Two-photon Rabi model: lowest level of a sector

A doublet (σz = ±1, σ₊ = σ₋† = |↑⟩⟨↓|) couples to an untruncated oscillator a. In units of a's quantum,
H = a†a + 0.25σz + 0.4(a² + a†²)(σ₊ + σ₋).
Enclose the lowest energy E among the states that H connects to |0,↓⟩ (no quanta).

Bounds are rounded outwards (lower ones down, upper ones up). Gaps, misses and percentage errors come from the printed numbers.

a²σ₊ annihilates |0,↓⟩, and a†²σ₊ and a†²σ₋ alternately generate |0,↓⟩, |2,↑⟩, |4,↓⟩, |6,↑⟩, |8,↓⟩, …. In this chain d(n) = ⟨n|H|n⟩ and β(n) = ⟨n−1|H|n⟩², counting sites from 0.
|4j,↓⟩: d(2j) = 4j − 0.25, β(2j) = 0.16(4j)(4j−1).
|4j+2,↑⟩: d(2j+1) = (4j+2) + 0.25 = 4j + 2.25, β(2j+1) = 0.16(4j+2)(4j+1).
Thus d = −0.25, 2.25, 3.75, 6.25, 7.75, 10.25, 11.75, 14.25, … and β = 0, 0.32, 1.92, 4.8, 8.96, 14.4, 21.12, 29.12, ….

For any weight q > 0, a link can lower the energy by at most qψ(n)² + (β/q)ψ(n−1)², by a completed square. So H ≥ diag R, with R(n) = d(n) − q(n) − β(n+1)/q(n+1) and q(0) = 0. The weights q(2j) = 0.8(4j) and q(2j+1) = 0.8(4j+2) give
R(2j) = 4j − 0.25 − 0.8(4j) − 0.2(4j+1) = −0.45,
R(2j+1) = 4j + 2.25 − 0.8(4j+2) − 0.2(4j+3) = 0.05.
So R = −0.45, 0.05, −0.45, 0.05, −0.45, … and E ≥ R(0) = −0.45.

Now keep sites 0 to 5 exact. For the tail, q(2j) = 0.64(4j) and q(2j+1) = 0.64(4j+2) give
R(2j) = 4j − 0.25 − 0.64(4j) − 0.25(4j+1) = 0.44j − 0.5,
R(2j+1) = 4j + 2.25 − 0.64(4j+2) − 0.25(4j+3) = 0.44j + 0.22.
Beyond site 5, R(n) ≥ R(6) = 0.82 ≥ x = −0.4053, so there the pivots of H − x, eliminated inwards by p(n) = d(n) − x − β(n+1)/p(n+1), are at least q(n). From q(6) = 7.68, rounding down:
p(5): 10.6553 − 21.12/7.68 → 7.9053
p(4): 8.1553 − 14.4/7.9053 → 6.3337
p(3): 6.6553 − 8.96/6.3337 → 5.2406
p(2): 4.1553 − 4.8/5.2406 → 3.2393
p(1): 2.6553 − 1.92/3.2393 → 2.0625
p(0): 0.1553 − 0.32/2.0625 → 0.0001
All are positive, so E ≥ −0.4053. The state ψ = (200, −55, 23, −10, 4, −1) has Σψ² = 43671 and Σdψ² = −10000 + 6806.25 + 1983.75 + 625 + 124 + 10.25 = −450.75, and the links subtract 2(11000√0.32 + 1265√1.92 + 230√4.8 + 40√8.96 + 4√14.4) ≥ 17228.3, so ⟨H⟩ ≤ (−450.75 − 17228.3)/43671 ≤ −0.4048.

The coupling lowers the level by S = d(0) − E ≈ 0.155. Each row is a separate certificate, whose pivots keep more digits than the worked ones.
last site kept | lower (pivots) | upper (chain cut there) | gap/S | time
1 | −0.417 | −0.372 | 0.29 | 4 ms
2 | −0.410 | −0.396 | 0.090 | 3 ms
4 | −0.40539 | −0.40451 | 0.0057 | 4 ms
6 | −0.405118 | −0.405060 | 3.7e-4 | 4 ms
9 | −0.40509961 | −0.40509870 | 5.9e-6 | 4 ms
11 | −0.405099379 | −0.405099320 | 3.8e-7 | 3 ms

The bound −0.45 misses by 29% of S, of which 79% is ⟨R⟩ − R(0) and 21% the dropped squares. Uncertified, ⟨a†a⟩ ≈ 0.206 and ⟨σz⟩ ≈ −0.858.

Second-order perturbation theory about site 0 gives −0.25 − 0.32/2.5 ≈ −0.378, which is too high by 17% of S. Fourth order adds (0.32/2.5²)(0.32/2.5 − 1.92/4) ≈ −0.018, and the sum, −0.396, is too high by 5.9% of S. Without the odd links (rotating-wave approximation) the lowest level is the unpaired |0,↓⟩, at −0.25, which is too high by 100% of S.